Two electrons in a plane and a fixed charge of 1.2, odd under reflection: a lower bound from the local energy, built term by term

Electrons 1 and 2 move in the xy plane around a fixed nucleus of charge 1.2. Their distances from it are a and b, and from each other u, and ∇ acts on the coordinates of both. E is the lowest level with orbital angular momentum 0 whose spatial wave function is odd under y → −y. In atomic units
  H = −∇²/2 + V, with V = −6/(5a) − 6/(5b) + 1/u.
A large variational calculation gives E ≈ −0.364667 (computed), and the continuum for this symmetry starts at −0.32 (the symmetry rules out s orbitals). The task is to prove a lower bound without a basis set.

The configurations are |a − b| ≤ u ≤ a + b. The cosines of the triangle's angles at 1, 2 and the nucleus are c₁ = (a² + u² − b²)/(2au), c₂ = (b² + u² − a²)/(2bu) and c = (a² + b² − u²)/(2ab). The Cartesian coordinates x₁, y₁, x₂, y₂ are measured from the nucleus. The lowest state is unique and has no nodes beyond those that its symmetry forces, so it is χ times a function of a, b and u that is symmetric in a and b, where χ = x₁y₂ − y₁x₂. As ∇²χ = 0, ∇²(χf) = χΔf, where Δf = ∇²f + 2∇χ·∇f/χ. Then
  |∇a|² = 1, |∇b|² = 1, |∇u|² = 2, ∇a·∇b = 0, ∇a·∇u = c₁, ∇b·∇u = c₂, Δa = 3/a, Δb = 3/b, Δu = 6/u.

The local energy of φ = χ exp(−S) is
  W = Hφ/φ = V + ΔS/2 − |∇S|²/2.
For any state ψ of this form, integration by parts gives ⟨ψ|H − W|ψ⟩ = ∫|∇ψ − ψ∇φ/φ|²/2 ≥ 0, so E ≥ inf W (Barta's inequality). Here S must be finite inside the region. It may have cusps, but no kink across a surface, which would add a delta function to W. W is concave in the coefficients of S, so optimizing them is a convex problem with one constraint for each configuration, and only a few constraints are active. Adding a multiple of f to S changes W at the rate Δf/2 − ∇S·∇f. It can raise the best bound by at most its coefficient times the sum of these rates, weighted by the active constraints' Lagrange multipliers. Limits are for ε → 0⁺. Where W diverges, the constraint is that its leading coefficient is not negative, and the rates are those of that coefficient. The rates use the printed coefficients. Multipliers and optimized values are only computed. The multipliers add up to 1, apart from those where W diverges, and negligible ones are left out. “Proved” means that W ≥ the bound, with its denominators cleared, was verified rigorously for all configurations by Bernstein subdivision. Proved bounds are rounded down, and the gaps and their percentages come from the bounds and E as printed.

Start with S = α(a + b) + βu, for which
  W = 3(5α − 4)/(10a) + 3(5α − 4)/(10b) + (3β + 1)/u − α² − β² − αβc₁ − αβc₂.
With β = 0 and α = 0.8, E ≥ −0.64 is proved, which leaves a gap of 0.28 to the computed E.
At the optimum, the active constraints are:
  (1) a = 1/ε + 5, b = 5, u = 1/ε (electron 1 far away, in line on the same side of the nucleus): W → −α² − β² + 0.3α − 0.24, multiplier 1
  (2) a = 5 + ε, b = ε, u = 5 (electron 2 at the nucleus, in line on the same side of the nucleus): εW → 3α/2 − 6/5, multiplier 0.87
Constraint (1) lies on a = 1/ε + b, u = 1/ε, where
  W → 3(5α − 4)/(10b) − (α + β)²/2 − (α − β)²/2.

Each new term comes from a scan of simple ones, with constants sized from the variational wave function. Every candidate in turn is added, with all the coefficients roughly optimized, and one is picked by how much of the gap it closes, with a penalty for a long Δf. The other candidates shown are sampled afterwards, favouring those that gain, but leaving out any that beat it or nearly tie. Pairs of the candidates shown are tried too, though some may be skipped. A pair is kept only if it looks clearly better than those tried that include the term picked and have no tiny coefficient. The search also tries dropping a term that it added earlier, or changing any constant in it. These tries are reported only when they are adopted.

Round 1. About 110 candidates are tried for a term γf, including these:
  f = ab/(3 + a + b), Δf = 3a/(b(3 + a + b)) + 3b/(a(3 + a + b)) − 5a/(3 + a + b)² − 5b/(3 + a + b)² + 4ab/(3 + a + b)³.
  f = ln(10 + a) + ln(10 + b), Δf = 3/(a(10 + a)) − 1/(10 + a)² + 3/(b(10 + b)) − 1/(10 + b)².
  f = ab/(a + b + u), Δf = 3a/(b(a + b + u)) + 3b/(a(a + b + u)) − a(5 + 2c₂)/(a + b + u)² − 6ab/(u(a + b + u)²) − b(5 + 2c₁)/(a + b + u)² + 4ab(2 + c₁ + c₂)/(a + b + u)³.
  f = ab/(10 + a + b), Δf = 3a/(b(10 + a + b)) + 3b/(a(10 + a + b)) − 5a/(10 + a + b)² − 5b/(10 + a + b)² + 4ab/(10 + a + b)³.
The rates are left out, because not all their weighted sums are reliable.
With all the coefficients optimized again:
  f | best γ | bound
  ab/(3 + a + b) | no gain (meaning under about 1% of what is left to gain)
  ln(10 + a) + ln(10 + b) | 8.8 | −0.438
  ab/(a + b + u) | 0.43 | −0.492
  ab/(10 + a + b) | no gain
Keep ln(10 + a) + ln(10 + b), so that S = α(a + b) + βu + γ(ln(10 + a) + ln(10 + b)).
With γ = 9, β = −0.04 and α = −0.02, E ≥ −0.439 is proved, which leaves a gap of 0.074.
At the optimum, the active constraints are:
  (1) a = 2.8, b = 2.5, u = 5.3 (in line on opposite sides of the nucleus): multiplier 0.51
  (2) a = 9.43, b = 1.18, u = 8.25 (in line on the same side of the nucleus): multiplier 0.49
Constraint (1) lies on a = 0.5u + 0.5ℓ, b = 0.5u − 0.5ℓ for some ℓ, where
  W = (3β + 1)/u + 3γ/((10 + 0.5u + 0.5ℓ)(u + ℓ)) − γ/(2(10 + 0.5u + 0.5ℓ)²) + 6γ/((20 + u − ℓ)(u − ℓ)) − 2γ/(20 + u − ℓ)² + 3(5α − 4)/(5(u + ℓ)) + 3(5α − 4)/(5(u − ℓ)) − (α + β + γ/(10 + 0.5u + 0.5ℓ))²/2 − (α + β + 2γ/(20 + u − ℓ))²/2.

Round 2. About 110 candidates are tried for a term δf, including these:
  f = abu/(10 + a + b + u)³.
  f = ln(10 + a + b + u), Δf = 3/(a(10 + a + b + u)) + 3/(b(10 + a + b + u)) + 6/(u(10 + a + b + u)) − 2(2 + c₁ + c₂)/(10 + a + b + u)².
  f = (a − b)²/(2 + u), Δf = 6(a − b)/(a(2 + u)) − 6(a − b)/(b(2 + u)) + 4/(2 + u) − 6(a − b)²/(u(2 + u)²) + 4(a − b)(c₂ − c₁)/(2 + u)² + 4(a − b)²/(2 + u)³.
  f = abu/(50 + a + b + u)³.
With all the coefficients optimized again:
  f | rates at (1), (2) | weighted sum | best δ | bound
  abu/(10 + a + b + u)³ | −0.00061, 0.00090 | 0.00013 | 22 | −0.436
  ln(10 + a + b + u) | −0.053, 0.032 | −0.011 | −2.5 | −0.418
  (a − b)²/(2 + u) | 0.27, −1.6 | −0.65 | −0.086 | −0.403
  abu/(50 + a + b + u)³ | −0.000019, 0.000084 | 0.000031 | 360 | −0.429
Keep (a − b)²/(2 + u), so that S = α(a + b) + βu + γ(ln(10 + a) + ln(10 + b)) + δ(a − b)²/(2 + u).
With δ = −0.09, γ = 5.5, β = −0.1 and α = 0.25, E ≥ −0.404 is proved, which leaves a gap of 0.039.
At the optimum, the active constraints are:
  (1) a = 8.52, b = 2, u = 7.57 (56° apart as seen from the nucleus): multiplier 0.59
  (2) a = 2.3, b = 2.3, u = 4.6 (in line on opposite sides of the nucleus): multiplier 0.41
  (3) a = ε + ε², b = ε², u = ε (both at the nucleus, in line on the same side of the nucleus): ε²W → 3α/2 + 3γ/20 − 6/5, multiplier 0.089
Constraint (2) lies on a = 0.5u, b = 0.5u, where
  W = (30α + 15β − 19)/(5u) + 6γ/(u(10 + 0.5u)) − γ/(10 + 0.5u)² + 2δ/(2 + u) − (α + β + γ/(10 + 0.5u))².

Round 3. About 100 candidates are tried for a term ηf, including these:
  f = ab/(10 + a + b)², Δf = 3a/(b(10 + a + b)²) + 3b/(a(10 + a + b)²) − 10a/(10 + a + b)³ − 10b/(10 + a + b)³ + 12ab/(10 + a + b)⁴.
  f = ln(3 + a + b), Δf = 3/(a(3 + a + b)) + 3/(b(3 + a + b)) − 2/(3 + a + b)².
  f = au/(10 + a + u)² + bu/(10 + b + u)².
  f = u/(20 + a + b), Δf = 6/(u(20 + a + b)) − 2(c₁ + c₂)/(20 + a + b)² − 3u/(a(20 + a + b)²) − 3u/(b(20 + a + b)²) + 4u/(20 + a + b)³.
  f = ab/(3 + a + b).
  f = u/(10 + a + b), Δf = 6/(u(10 + a + b)) − 2(c₁ + c₂)/(10 + a + b)² − 3u/(a(10 + a + b)²) − 3u/(b(10 + a + b)²) + 4u/(10 + a + b)³.
With all the coefficients optimized again:
  f | rates at (1), (2), (3) | weighted sum | best η | bound
  ab/(10 + a + b)² | −0.0037, −0.0014, 0 | −0.0028 | −4.9 | −0.393
  ln(3 + a + b) | −0.027, −0.0028, 0.5 | 0.027 | 0.89 | −0.392
  au/(10 + a + u)² + bu/(10 + b + u)² | −0.0032, −0.0051, 0 | −0.0040 | −4.9 | −0.391
  u/(20 + a + b) | 0.016, −0.026, 0 | −0.0012 | −1.9 | −0.401
  ab/(3 + a + b) | −0.11, −0.032, 0 | −0.078 | −0.30 | −0.389
  u/(10 + a + b) | 0.026, −0.046, 0 | −0.0035 | −1.0 | −0.401
Keep ab/(3 + a + b), so that S = α(a + b) + βu + γ(ln(10 + a) + ln(10 + b)) + δ(a − b)²/(2 + u) + ηab/(3 + a + b).
With η = −0.3, δ = −0.16, γ = 3, β = −0.125 and α = 0.5, E ≥ −0.39 is proved, which leaves a gap of 0.025.
At the optimum, the active constraints are:
  (1) a = 5.21, b = 1.82, u = 5.25 (81° apart as seen from the nucleus): multiplier 0.91
  (2) a = 1/ε + 1.25, b = 1.25, u = 1/ε + 2.5 (electron 1 far away, in line on opposite sides of the nucleus): multiplier 0.09
  (3) a = ε + ε², b = ε², u = ε (both at the nucleus, in line on the same side of the nucleus): ε²W → 3α/2 + 3γ/20 − 6/5, multiplier 0.046
Constraint (2) lies on a = 1/ε + 0.5ℓ, b = 0.5ℓ, u = 1/ε + ℓ for some ℓ, where
  W → 3(5α − 10δ + 5η − 4)/(5ℓ) − (α + β + δ)²/2 + 3γ/(ℓ(10 + 0.5ℓ)) − γ/(2(10 + 0.5ℓ)²) − (α + β − 3δ + η + γ/(10 + 0.5ℓ))²/2.

Round 4. About 100 candidates are tried for a term ζf, including these:
  f = au/(3 + a + u)² + bu/(3 + b + u)².
  f = a²/(5 + a + b + u) + b²/(5 + a + b + u).
  f = b²/(10 + a + u)² + a²/(10 + b + u)².
  f = ln(50 + a²) + ln(50 + b²), Δf = 8/(50 + a²) − 4a²/(50 + a²)² + 8/(50 + b²) − 4b²/(50 + b²)².
  f = (b − u)²/(10 + a)² + (a − u)²/(10 + b)².
With all the coefficients optimized again:
  f | rates at (1), (2), (3) | weighted sum | best ζ | bound
  au/(3 + a + u)² + bu/(3 + b + u)² | −0.010, 0, 0 | −0.0091 | −1.2 | −0.3822
  a²/(5 + a + b + u) + b²/(5 + a + b + u) | −0.0082, 0.0033, 0 | −0.0072 | −0.057 | −0.3883
  b²/(10 + a + u)² + a²/(10 + b + u)² | −0.0014, 0, 0 | −0.0013 | −1.2 | −0.3877
  ln(50 + a²) + ln(50 + b²) | 0.0046, 0.037, 0 | 0.0075 | 0.40 | −0.3874
  (b − u)²/(10 + a)² + (a − u)²/(10 + b)² | 0.019, −0.012, 0 | 0.016 | 0.32 | −0.3848
Keep au/(3 + a + u)² + bu/(3 + b + u)², so that S = α(a + b) + βu + γ(ln(10 + a) + ln(10 + b)) + δ(a − b)²/(2 + u) + ηab/(3 + a + b) + ζ(au/(3 + a + u)² + bu/(3 + b + u)²).
With ζ = −1, η = −0.3, δ = −0.17, γ = 3.6, β = −0.13 and α = 0.471, E ≥ −0.3828 is proved, which leaves a gap of 0.018.
At the optimum, the active constraints are:
  (1) a = 5.41, b = 1.87, u = 5.45 (81° apart as seen from the nucleus): multiplier 0.9
  (2) a = 1/ε + 2.05, b = 2.05, u = 1/ε + 4.1 (electron 1 far away, in line on opposite sides of the nucleus): multiplier 0.1
  (3) a = 2.5 + ε, b = ε, u = 2.5 (electron 2 at the nucleus, in line on the same side of the nucleus): εW → 3α/2 + 3γ/20 − 5δ/3 + 15ζ/121 + 15η/22 − 6/5, multiplier 0.077

Round 5. About 60 candidates are tried for a term κf, including these:
  f = ln(300 + a² + b² + u²), Δf = 4(2400 + 7a² + 7b² + 4u²)/(300 + a² + b² + u²)².
  f = ln(2 + a − b + u) + ln(2 − a + b + u), Δf = 3/(a(2 + a − b + u)) − 3/(b(2 + a − b + u)) + 6/(u(2 + a − b + u)) − 2(2 + c₁ − c₂)/(2 + a − b + u)² − 3/(a(2 − a + b + u)) + 3/(b(2 − a + b + u)) + 6/(u(2 − a + b + u)) − 2(2 − c₁ + c₂)/(2 − a + b + u)².
  f = ln(20 + a − b + u) + ln(20 − a + b + u).
  f = ln(50 + a + b + u), Δf = 3/(a(50 + a + b + u)) + 3/(b(50 + a + b + u)) + 6/(u(50 + a + b + u)) − 2(2 + c₁ + c₂)/(50 + a + b + u)².
With all the coefficients optimized again:
  f | rates at (1), (2), (3) | weighted sum | best κ | bound
  ln(300 + a² + b² + u²) | 0.0084, 0, 0 | 0.0076 | 0.81 | −0.3788
  ln(2 + a − b + u) + ln(2 − a + b + u) | −0.034, −0.21, 0.54 | −0.010 | −0.085 | −0.3816
  ln(20 + a − b + u) + ln(20 − a + b + u) | 0.0054, −0.044, 0.015 | 0.0016 | 0.33 | −0.3820
  ln(50 + a + b + u) | −0.00051, 0, 0.027 | 0.0016 | 1.5 | −0.3808
Keep ln(300 + a² + b² + u²), so that S = α(a + b) + βu + γ(ln(10 + a) + ln(10 + b)) + δ(a − b)²/(2 + u) + ηab/(3 + a + b) + ζ(au/(3 + a + u)² + bu/(3 + b + u)²) + κ ln(300 + a² + b² + u²).
With κ = 0.8, ζ = −1.08, η = −0.3, δ = −0.18, γ = 4, β = −0.153 and α = 0.43, E ≥ −0.3796 is proved, which leaves a gap of 0.015.

So far, S = 0.43(a + b) − 0.153u + 4(ln(10 + a) + ln(10 + b)) − 0.18(a − b)²/(2 + u) − 0.3ab/(3 + a + b) − 1.08(au/(3 + a + u)² + bu/(3 + b + u)²) + 0.8 ln(300 + a² + b² + u²)
gives E ≥ −0.3796. The gap is 5.4% of the first one, and 33% of the binding energy. Optimized, all the terms give −0.3788, and leaving out one that was added earlier would give:
  without ln(10 + a) + ln(10 + b): −0.57
  without (a − b)²/(2 + u): −0.422
  without ab/(3 + a + b): −0.387
  without au/(3 + a + u)² + bu/(3 + b + u)²: −0.3844

The search went further. Those steps are left out, as each gained little or was not proved, but they did lead to a better bound. The best one proved is E ≥ −0.3782, which leaves a gap of 0.014, and comes from
  S = 0.381(a + b) − 0.145u + 4.2(ln(10 + a) + ln(10 + b)) − 0.187(a − b)²/(2 + u) − 0.26ab/(3 + a + b) − 0.8(au/(3 + a + u)² + bu/(3 + b + u)²) + ln(300 + a² + b² + u²) + 0.3(b²/(3 + a + u)² + a²/(3 + b + u)²).